Temple's inequality by Wick ordering in two dimensions

(a) A particle in two dimensions has H = −∇² + V with V = x⁴/5 + x²y² + y⁴/4 (ħ²/2m = 1). E₀ is its lowest energy. Enclose E₀ from the mean and variance of H in a Gaussian.
(b) As in (a), with V = x⁴/5 + x²y² + y⁴/4 + 4y².

Bounds are rounded outwards (lower ones down, upper ones up), and energy variances are rounded up. Gaps and percentages come from the rounded numbers as printed.

(a) The ground state is unchanged by every reversal of coordinates that keeps V; let E₁ be the next such level. With V₀ = x² + y²,
  V − V₀ = (1/5)(x² + 5y²/6 − 5/2)² + (1/9)(y² − 3/4)² + 2x²y²/3 − 21/16
V₀'s first such excited state is the one that grows as x² times its Gaussian, at 1 + 1 + 2 + 2 = 6, so E₁ ≥ 6 − 21/16 > 23/5 = ρ. If E₁ ≥ ρ, then (H − E₀)(H − ρ) ≥ 0, so a state of mean energy η < ρ and variance σ² gives Temple's bounds η − σ²/(ρ − η) ≤ E₀ ≤ η.

If a Gaussian φ² gives x the variance α, the Wick powers :x²: = x² − α, :x³: = x³ − 3αx and :x⁴: = x⁴ − 6αx² + 3α² are orthogonal, with ⟨(:xⁿ:)²⟩ = n!αⁿ. Mixed powers are their products. In them, the constant term of Hφ/φ is η and the rest gives σ².

Take φ = e^(−x²/2 − y²/2), with variances (1/2, 1/2). Then
  Hφ/φ = x⁴/5 + x²y² + y⁴/4 − x² − y² + 2
    = (1/5):x⁴: + :x²y²: + (1/4):y⁴: + (1/10):x²: + (1/4):y²: + 127/80
  σ² = (1/5)²(3/2) + (1/4) + (1/4)²(3/2) + (1/10)²(1/2) + (1/4)²(1/2) ≤ 0.44
with 57% of that from :x²y²:. So η = 127/80 and E₀ ≥ 127/80 − 0.44/(23/5 − 127/80) = 27791/19280 > 1.441.

Take φ = e^(−x²/2 − 5y²/8), with variances (1/2, 2/5). Then
  Hφ/φ = x⁴/5 + x²y² + y⁴/4 − x² − 25y²/16 + 9/4
    = (1/5):x⁴: + :x²y²: + (1/4):y⁴: − (37/80):y²: + 319/200
  σ² = (1/5)²(3/2) + (4/25) + (1/4)²(384/625) + (37/80)²(8/25) ≤ 0.327
with 49% of that from :x²y²:. So η = 319/200 and E₀ ≥ 319/200 − 0.327/(23/5 − 319/200) > 1.486.

So 1.486 ≤ E₀ ≤ 1.588, a gap of 6.6% of the zero-point energy. Numerically (uncertified) E₀ ≈ 1.5542. On the same scale the lower bounds 1.441 and 1.486 miss it by 7.3% and 4.4%, and the upper bounds 1.588 and 1.595 by 2.2% and 2.6%.

(b) With V₀ = x² + 4y²,
  V − V₀ = (1/5)(x² − 5/2)² + y⁴/4 + x²y² − 5/4
V₀'s first such excited state is the one that grows as x² times its Gaussian, at 1 + 2 + 2 + 2 = 7, so E₁ ≥ 7 − 5/4 = 23/4 = ρ.

Take φ = e^(−x²/2 − y²), with variances (1/2, 1/4). Then
  Hφ/φ = x⁴/5 + x²y² + y⁴/4 − x² + 3
    = (1/5):x⁴: + :x²y²: + (1/4):y⁴: − (3/20):x²: + (7/8):y²: + 903/320
  σ² = (1/5)²(3/2) + (1/16) + (1/4)²(3/32) + (3/20)²(1/2) + (7/8)²(1/8) ≤ 0.236
with 41% of that from :y²:. So η = 903/320 and E₀ ≥ 903/320 − 0.236/(23/4 − 903/320) > 2.741.

Take φ = e^(−x²/2 − 9y²/8), with variances (1/2, 2/9). Then
  Hφ/φ = x⁴/5 + x²y² + y⁴/4 − x² − 17y²/16 + 13/4
    = (1/5):x⁴: + :x²y²: + (1/4):y⁴: − (8/45):x²: − (11/48):y²: + 3037/1080
  σ² = (1/5)²(3/2) + (4/81) + (1/4)²(128/2187) + (8/45)²(1/2) + (11/48)²(8/81) ≤ 0.135
with 44% of that from :x⁴:. So η = 3037/1080 and E₀ ≥ 3037/1080 − 0.135/(23/4 − 3037/1080) > 2.766.

So 2.766 ≤ E₀ ≤ 2.813, a gap of 1.7% of the zero-point energy. Numerically (uncertified) E₀ ≈ 2.7965. On the same scale the lower bounds 2.741 and 2.766 miss it by 2.0% and 1.1%, and the upper bounds 2.822 and 2.813 by 0.91% and 0.59%.